The magnetization curve of the spin-½ Heisenberg comb with two-spin teeth

Each cell n ∈ ℤ has spins aₙ, bₙ and cₙ of length ½ (ħ = 1), and

H = H₀ − h Sᶻ_total, with H₀ = Σₙ [aₙ·aₙ₊₁ + 0.5 aₙ·bₙ + 2 bₙ·cₙ].

Bound M, the ground state's Sᶻ per cell, for h ≥ 0.

Bounds on energies, M and h are rounded outwards (lower ones down, upper ones up). Widths come from the printed bounds.

Let e(h) be the ground-state energy per cell. At h = 1.8, the translates of

K = a₁·a₂ + 0.5 a₁·b₁ + 2 b₁·c₁ − 0.94 aᶻ₁ − 0.86 aᶻ₂ − 1.8 bᶻ₁ − 1.8 cᶻ₁

add up to H. The sectors of K begin at 3.575 for total Sᶻ = −2 (1 state), −0.374 for −1 (4), −2.2702 for 0 (6), −2.2703 for 1 (4) and −1.825 for 2 (1). So e(1.8) ≥ −2.271.

Below, L ≤ e comes in the same way from clusters of up to ten spins, with the best added operator that cancels between translates. These are separate certificates, which are not printed, and L(1.8) = −2.2261 improves on the bound from K. A matrix-product state with ⟨H₀⟩ ≤ ε and magnetization m (both rounded safely) gives e ≤ U = ε − hm, rounded up. Reversing all spins shows that M ≥ 0 for h > 0. A ground state at h is a trial state at h′, so (h′ − h)M ≤ U(h) − L(h′), and the best h′ on each side gives the last column. A cluster certificate proves M = 1.5 for h > 2.396.

h | ε | m | U | L | proved M
0 | −1.9597 | 0 | −1.9597 | −2.016 | within ±0.091
0.2 | −1.9573 | 0.0236 | −1.962 | −2.016 | 0 to 0.12
0.4 | −1.9497 | 0.0489 | −1.9692 | −2.016 | 0 to 0.14
0.6 | −1.936 | 0.0762 | −1.9817 | −2.019 | 0 to 0.18
0.8 | −1.9151 | 0.1061 | −1.9999 | −2.032 | 0 to 0.22
1 | −1.8849 | 0.1395 | −2.0244 | −2.053 | 0.01 to 0.26
1.2 | −1.8419 | 0.1785 | −2.0561 | −2.084 | 0.06 to 0.29
1.4 | −1.7785 | 0.2271 | −2.0964 | −2.126 | 0.10 to 0.33
1.6 | −1.6726 | 0.2973 | −2.1482 | −2.176 | 0.16 to 0.39
1.8 | −1.3807 | 0.4666 | −2.2205 | −2.2261 | 0.23 to 0.53
2 | −1.3204 | 0.5 | −2.3204 | −2.3259 | 0.47 to 0.80
2.2 | 0.0006 | 1.1199 | −2.4631 | −2.479 | 0.68 to 1.31
2.4 | 0.875 | 1.5 | −2.725 | −2.725 | 1.5

The trial magnetization rises at every step of this grid until it saturates.

At h = 1.2, the rows 0.6 and 1.8 give (−2.019 + 2.0561)/0.6 ≤ M ≤ (−2.0561 + 2.2261)/0.6. That interval depends on the cluster (a run of sites in the order a₁, b₁, c₁, a₂, …) as follows.

best of up to three clusters of each length, by the sum of both L | L(0.6) | L(1.8) | M(1.2) | width, as a part of saturation | time
a₁…a₂ | −2.268 | −2.271 | 0 to 0.36 | 24% | 0.04 s
a₁…b₂ | −2.263 | −2.271 | 0 to 0.36 | 24% | 0.07 s
a₁…c₂ | −2.263 | −2.266 | 0 to 0.35 | 23% | 0.1 s
a₁…a₃ | −2.047 | −2.236 | 0.01 to 0.30 | 19% | 0.2 s
a₁…b₃ | −2.046 | −2.235 | 0.01 to 0.30 | 19% | 0.4 s
a₁…c₃ | −2.045 | −2.235 | 0.01 to 0.30 | 19% | 1 s
first table (up to 10 spins) | −2.019 | −2.2261 | 0.06 to 0.29 | 15% | 10 s

The rounded table can't prove an exactly flat plateau, but it limits how wide one can be. A state of magnetization M has ⟨H₀⟩ ≥ L + hM for every row of the first table. To be a ground state it must lie at or below every trial energy, which is possible only between the fields listed here for chosen values of M.

M | ⟨H₀⟩ ≥ | lowest h | highest h
0 | −2.016 | 0 | (−1.8849 + 2.016)/0.1395 ≤ 0.94
1/2 | −1.3259 | (−1.3259 + 1.6726)/(0.5 − 0.2973) ≥ 1.71 | (0.0006 + 1.3259)/(1.1199 − 0.5) ≤ 2.14
1 | −0.279 | (−0.279 + 1.3204)/(1 − 0.5) ≥ 2.08 | (0.875 + 0.279)/(1.5 − 1) ≤ 2.31